A one-dimensional cluster ABCD with contact forces

The real line holds one particle A of mass 2, one particle B of mass 1, one particle C of mass 2 and one particle D of mass 1. H = Σpᵢ²/2mᵢ + Σgᵢⱼδ(xᵢ − xⱼ) over six pairs (ħ = 1), where g(AB) = −3, g(AC) = −4, g(AD) = −2, g(BC) = −4, g(BD) = −2 and g(CD) = −3. Is ABCD stable, and where is the bottom E of its spectrum?

Decimal bounds, including those on the margin of stability, are rounded outwards (lower ones down, upper ones up). Percentages come from the printed bounds.

A pair of reduced mass μ has the cusp exp(−κ|x|), with κ = −μg: κ(AB) = 3 × 2/3 = 2, κ(AC) = 4 × 1 = 4, κ(AD) = 2 × 2/3 = 4/3, κ(BC) = 4 × 2/3 = 8/3, κ(BD) = 2 × 1/2 = 1 and κ(CD) = 3 × 2/3 = 2. So AB is bound at −½ × 2 × 3 = −3, AC is bound at −½ × 4 × 4 = −8, AD is bound at −½ × 4/3 × 2 = −4/3, BC is bound at −½ × 8/3 × 4 = −16/3, BD is bound at −½ × 1 × 2 = −1 and CD is bound at −½ × 2 × 3 = −3.

Hall–Post: the internal kinetic energy is the sum of the pairs' relative ones with weights (mᵢ + mⱼ)/6, and each weight divides that pair's energy. That gives E ≥ −3/(1/2) − 8/(2/3) − (4/3)/(1/2) − (16/3)/(1/2) − 1/(1/3) − 3/(1/2) = −121/3 ≥ −40.3334.

Barta: E is at least the least Hψ/ψ of any positive ψ. The product ψ of the six cusps cancels every δ, and decays in each gap at the rate a = Σκ of the pairs spanning it. With vᵢ = −∂ᵢ ln ψ/mᵢ, the twelve orderings up to reflection have
ordering | a | v | Hψ/ψ = −Σ½mv² | probability, rounded to sum to 1
ABCD | 22/3, 9, 13/3 | −11/3, −5/3, 7/3, 13/3 | −89/3 | 0.0951
ABDC | 22/3, 9, 26/3 | −11/3, −5/3, 1/3, 13/3 | −101/3 | 0.0476
ACBD | 22/3, 8, 13/3 | −11/3, −1/3, 11/3, 13/3 | −89/3 | 0.1070
ACDB | 22/3, 8, 17/3 | −11/3, −1/3, 7/3, 17/3 | −97/3 | 0.0818
ADBC | 22/3, 9, 26/3 | −11/3, −5/3, 1/3, 13/3 | −101/3 | 0.0476
ADCB | 22/3, 9, 17/3 | −11/3, −5/3, 5/3, 17/3 | −101/3 | 0.0727
BACD | 17/3, 9, 13/3 | −17/3, −5/3, 7/3, 13/3 | −101/3 | 0.1231
BADC | 17/3, 9, 26/3 | −17/3, −5/3, 1/3, 13/3 | −113/3 | 0.0616
BCAD | 17/3, 9, 13/3 | −17/3, −5/3, 7/3, 13/3 | −101/3 | 0.1231
BDAC | 17/3, 8, 26/3 | −17/3, −7/3, −1/3, 13/3 | −113/3 | 0.0693
CABD | 26/3, 8, 13/3 | −13/3, 1/3, 11/3, 13/3 | −35 | 0.0906
CBAD | 26/3, 9, 13/3 | −13/3, −1/3, 7/3, 13/3 | −101/3 | 0.0805
The least value, in BADC and BDAC, proves E ≥ −113/3 ≥ −37.6667. The probabilities go as 1/Πa, and averaging with their unrounded values gives E ≤ −232715/6969 ≤ −33.3928.

The v need not be a gradient. Squaring ∂ᵢ + mᵢvᵢ proves E ≥ −max Σ½mv² whenever the separation speeds of two neighbours, before and after their exchange, add up to at least −2g: 6 for AB, 8 for AC, 4 for AD, 8 for BC, 4 for BD and 6 for CD. The optimum rounds to this, with v reversed and negated in mirror images.
ordering | v | Σ½mv²
ABCD | −3.93, −1.62, 2.38, 4.71 | 33.51355
ABDC | −3.78, −1.45, 0.56, 4.23 | 33.38935
ACBD | −3.94, −0.27, 3.73, 4.68 | 33.50415
ACDB | −3.84, −0.19, 2.51, 5.56 | 33.38855
ADBC | −3.66, −1.65, 0.34, 4.33 | 33.56355
ADCB | −3.66, −1.65, 1.65, 5.66 | 33.49715
BACD | −5.47, −1.78, 2.25, 4.53 | 33.4518
BADC | −5.3, −1.63, 0.37, 4.09 | 33.49845
BCAD | −5.66, −1.65, 2.32, 4.31 | 33.41075
BDAC | −5.32, −2.27, −0.27, 4.08 | 33.44695
CABD | −4.16, 0.17, 3.51, 4.46 | 33.44035
CBAD | −4.32, −0.33, 2.33, 4.32 | 33.47695
In BCAD, for instance, BC has 4.01 + 3.99 = 8 with CBAD, CA has 3.97 + 4.03 = 8 with BACD and AD has 1.99 + 2.01 = 4 with BCDA. Hence E ≥ −33.56355.

For an upper bound, let the rate in a gap depend freely on the two groups that it separates: a = 7.5 for A–BCD, 5.6 for B–ACD, 8.5 for C–ABD, 4.5 for D–ABC, 9 for AB–CD, 8 for AC–BD and 9 for AD–BC.
ordering | probability, rounded to sum to 1 | v | Σ½mv² | contacts Σga
ABCD | 0.0913 | −3.75, −1.5, 2.25, 4.5 | 30.38 | −22.5 − 36 − 13.5 = −72
ABDC | 0.0483 | −3.75, −1.5, 0.5, 4.25 | 33.38 | −22.5 − 18 − 25.5 = −66
ACBD | 0.1027 | −3.75, −0.25, 3.5, 4.5 | 30.38 | −30 − 32 − 9 = −71
ACDB | 0.0826 | −3.75, −0.25, 2.4, 5.6 | 32.69 | −30 − 24 − 11.2 = −65.2
ADBC | 0.0483 | −3.75, −1.5, 0.5, 4.25 | 33.38 | −15 − 18 − 34 = −67
ADCB | 0.0734 | −3.75, −1.5, 1.7, 5.6 | 33.76 | −15 − 27 − 22.4 = −64.4
BACD | 0.1223 | −5.6, −1.7, 2.25, 4.5 | 33.76 | −16.8 − 36 − 13.5 = −66.3
BADC | 0.0648 | −5.6, −1.7, 0.5, 4.25 | 36.76 | −16.8 − 18 − 25.5 = −60.3
BCAD | 0.1223 | −5.6, −1.7, 2.25, 4.5 | 33.76 | −22.4 − 36 − 9 = −67.4
BDAC | 0.0728 | −5.6, −2.4, −0.25, 4.25 | 36.69 | −11.2 − 16 − 34 = −61.2
CABD | 0.0906 | −4.25, 0.25, 3.5, 4.5 | 34.38 | −34 − 24 − 9 = −67
CBAD | 0.0806 | −4.25, −0.5, 2.25, 4.5 | 33.38 | −34 − 27 − 9 = −70
The unrounded entries give E ≤ −33.4202, and sums of 3, 8 and 24 such functions give −33.4293, −33.4341 and −33.4370 (0.89 s).

Against E ≤ −33.4370, relative gaps are 21% for Hall–Post, 13% for Barta and 0.073% for the unrounded v, whose bound is −33.4615 (30 ms). Uncertified, the optimum's multipliers (and the trial state) give probability 0.124 (0.124) to BCAD, 0.123 (0.123) to BACD and 0.097 (0.100) to ACBD, the trial state's three likeliest orderings, while ⟨δ⟩ is 3.54 (3.54) for AB, 5.01 (5.01) for AC, 2.95 (2.97) for AD, 3.87 (3.85) for BC, 2.59 (2.58) for BD and 3.24 (3.24) for CD.

The same bound on the fragments gives thresholds of at least −21.2775 for D + ABC, at least −15.2725 for B + ACD, at least −11.6954 for A + BCD, −9 for AC + BD, at least −6.8883 for C + ABD, −20/3 for AD + BC and −6 for AB + CD. So ABCD is stable, by at least 12.1595, or about 36% of |E|.